Casimir inequalities for the spin-1 Heisenberg J₁–J₄ chain

Each site n ∈ ℤ has a spin Sₙ of length 1 (ħ = 1), and

H = Σₙ [Sₙ·Sₙ₊₁ + Sₙ·Sₙ₊₄].

Bound the ground-state energy per site, e, in exact rationals by adding angular momenta.

Bounds are rounded outwards (lower ones down, upper ones up), but a fraction's decimal after ≈ is rounded to the nearest. The gap and percentages come from the printed bounds, and the one after “at most” is rounded up.

Averaged over n, let x = ⟨Sₙ·Sₙ₊₁⟩ and y = ⟨Sₙ·Sₙ₊₄⟩, so that e = x + y. A block here is two groups of spins, with one coupling inside each and one between them. The pairs in a group of total length A add up to [A(A + 1) − Σs(s + 1)]/2, and groups of lengths A ≥ B have a scalar product in [−B(A + 1), AB]. A block's lowest level is a linear inequality on the means, and a linear program combines these.

Single bonds give x ≥ −2 and y ≥ −2, so e ≥ −2 − 2 = −4.

Blocks of three spins:
- S₁·(S₂ + S₅) ≥ −1×(2 + 1), so x + y ≥ −3 (the last optimum had −4).
Then e = (x + y) ≥ −3. An optimal point is x = −3/2, y = −3/2.

Blocks of four spins:
- S₂·(S₁ + S₃ + S₆) ≥ −1×(3 + 1), so 2x + y ≥ −4 (was −9/2).
- S₅·(S₁ + S₄ + S₉) ≥ −1×(3 + 1), so x + 2y ≥ −4 (was −9/2).
Then e = (1/3)(2x + y) + (1/3)(x + 2y) ≥ −4/3 − 4/3 = −8/3 ≈ −2.6667. An optimal point is x = −4/3, y = −4/3.

Blocks of five spins:
- S₅·(S₁ + S₄ + S₆ + S₉) ≥ −1×(4 + 1), so x + y ≥ −5/2 (was −8/3).
Then e = (x + y) ≥ −5/2 = −2.5. An optimal point is x = −3/2, y = −1. Such blocks of six gain nothing in x and y alone.

Bring in the uncoupled p = ⟨Sₙ·Sₙ₊₂⟩, q = ⟨Sₙ·Sₙ₊₃⟩, r = ⟨Sₙ·Sₙ₊₅⟩ and t = ⟨Sₙ·Sₙ₊₈⟩, which must cancel in the end:
- With S₁ + S₂ + S₆ of length 0, 1, 2 or 3, −2 S₄·(S₁ + S₂ + S₆) + S₁·S₂ + S₁·S₆ + S₂·S₆ is at least 0 − 3 = −3, −2 − 2 = −4, −4 + 0 = −4 or −6 + 3 = −3, so x + y − 4p − 2q + r ≥ −4.
- With S₁ + S₄ + S₆ + S₉ of length 0, 1, 2, 3 or 4, 4 S₅·(S₁ + S₄ + S₆ + S₉) + S₁·S₄ + S₁·S₆ + S₁·S₉ + S₄·S₆ + S₄·S₉ + S₆·S₉ is at least −4, −11, −13, −14 or −14, so 8x + 8y + p + 2q + 2r + t ≥ −14.
- With S₁ + S₃ of length 0, 1 or 2, −2 S₆·(S₁ + S₃) + S₁·S₃ is at least 0 − 2 = −2, −2 − 1 = −3 or −4 + 1 = −3, so p − 2q − 2r ≥ −3.
- With S₁ + S₄ of length 0, 1 or 2, −2 S₉·(S₁ + S₄) + S₁·S₄ is at least 0 − 2 = −2, −2 − 1 = −3 or −4 + 1 = −3, so q − 2r − 2t ≥ −3.
- S₁·S₉ ≤ 1×1, so t ≤ 1.
Then e = (1/19)(x + y − 4p − 2q + r) + (9/76)(8x + 8y + p + 2q + 2r + t) + (7/76)(p − 2q − 2r) + (1/19)(q − 2r − 2t) − (1/76)t ≥ −4/19 − 63/38 − 21/76 − 3/19 − 1/76 = −44/19 ≈ −2.3158. An optimal point is x = −158/171, y = −238/171, p = 5/19, q = 43/57, r = 50/57, t = 1.

All two-group blocks of up to six among nine consecutive spins, with 8 unknowns, give e ≥ −101/44 ≈ −2.2955 from 7 inequalities, a separate certificate that is not printed. The uncoupled p, q, r and t were picked with hindsight, by trying subsets of the means in this program's certificate.

From above, take products of blocks in which two groups at full length are coupled to their least total spin. The projection theorem gives the moments, and a bond between blocks has their product. Periods of 1, 2, 3, 4 and 6 sites were searched.
- Single spins, repeated every three sites: point S₁, S₃ up and S₂ down. Then x = (−2×1 + 1)/3 = −1/3 and y = (−2×1 + 1)/3 = −1/3, so e ≤ −2/3 ≈ −0.6667.
- Pairs, repeated every two sites: couple S₁ with S₂ to a singlet, so that ⟨S₁·S₂⟩ = −2. Then x = (−2 + 0)/2 = −1 and y = 0, so e ≤ −1.
- Up to four spins, repeated every six sites: couple S₁ + S₆ (spin 2) with S₂ + S₅ (spin 2) to a singlet, so that, for example, ⟨S₁·S₂⟩ = −3/2; couple S₃ with S₄ to a singlet, so that ⟨S₃·S₄⟩ = −2. Then x = (−2×3/2 + 3×0 − 2)/6 = −5/6 and y = (−2×3/2 + 4×0)/6 = −1/2, so e ≤ −4/3 ≈ −1.3333.

Numerically, locally translation-invariant density matrices on 6 spins certify e ≥ −2.506 (0.3 s), and a matrix-product state of bond dimension 32 certifies e ≤ −2.050 (1 s). The gap between the rational bounds −101/44 (from all two-group blocks) and −4/3 is 0.962, about 47% of |e| ≈ 2.050. By the numerical bounds, the rational lower bound's own error is at most 26% of that gap.

The matrix-product state has x = −0.877, y = −1.174, p = 0.022, q = 0.638, r = 0.649 and t = 0.793 (uncertified). Its excess over −44/19, which includes its own error, is the sum of each inequality's slack times its multiplier:

inequality | slack | multiplier | product
x + y − 4p − 2q + r ≥ −4 | 1.234 | 1/19 | 0.065
8x + 8y + p + 2q + 2r + t ≥ −14 | 0.981 | 9/76 | 0.116
p − 2q − 2r ≥ −3 | 0.448 | 7/76 | 0.041
q − 2r − 2t ≥ −3 | 0.754 | 1/19 | 0.040
t ≤ 1 | 0.207 | 1/76 | 0.003

These products, from the rounded means, add up to 0.265.

With coupling J on the y bonds, e = x + Jy. Keep to coupled pairs. Other blocks then matter too:
- S₂·(S₁ + S₃) ≥ −1×(2 + 1), so x ≥ −3/2.
- S₅·(S₁ + S₉) ≥ −1×(2 + 1), so y ≥ −3/2.

J | optimal x, y | e ≥
0 to 1 | −3/2, −1 | −3/2 − J
1 to 4 | −1, −3/2 | −1 − (3/2)J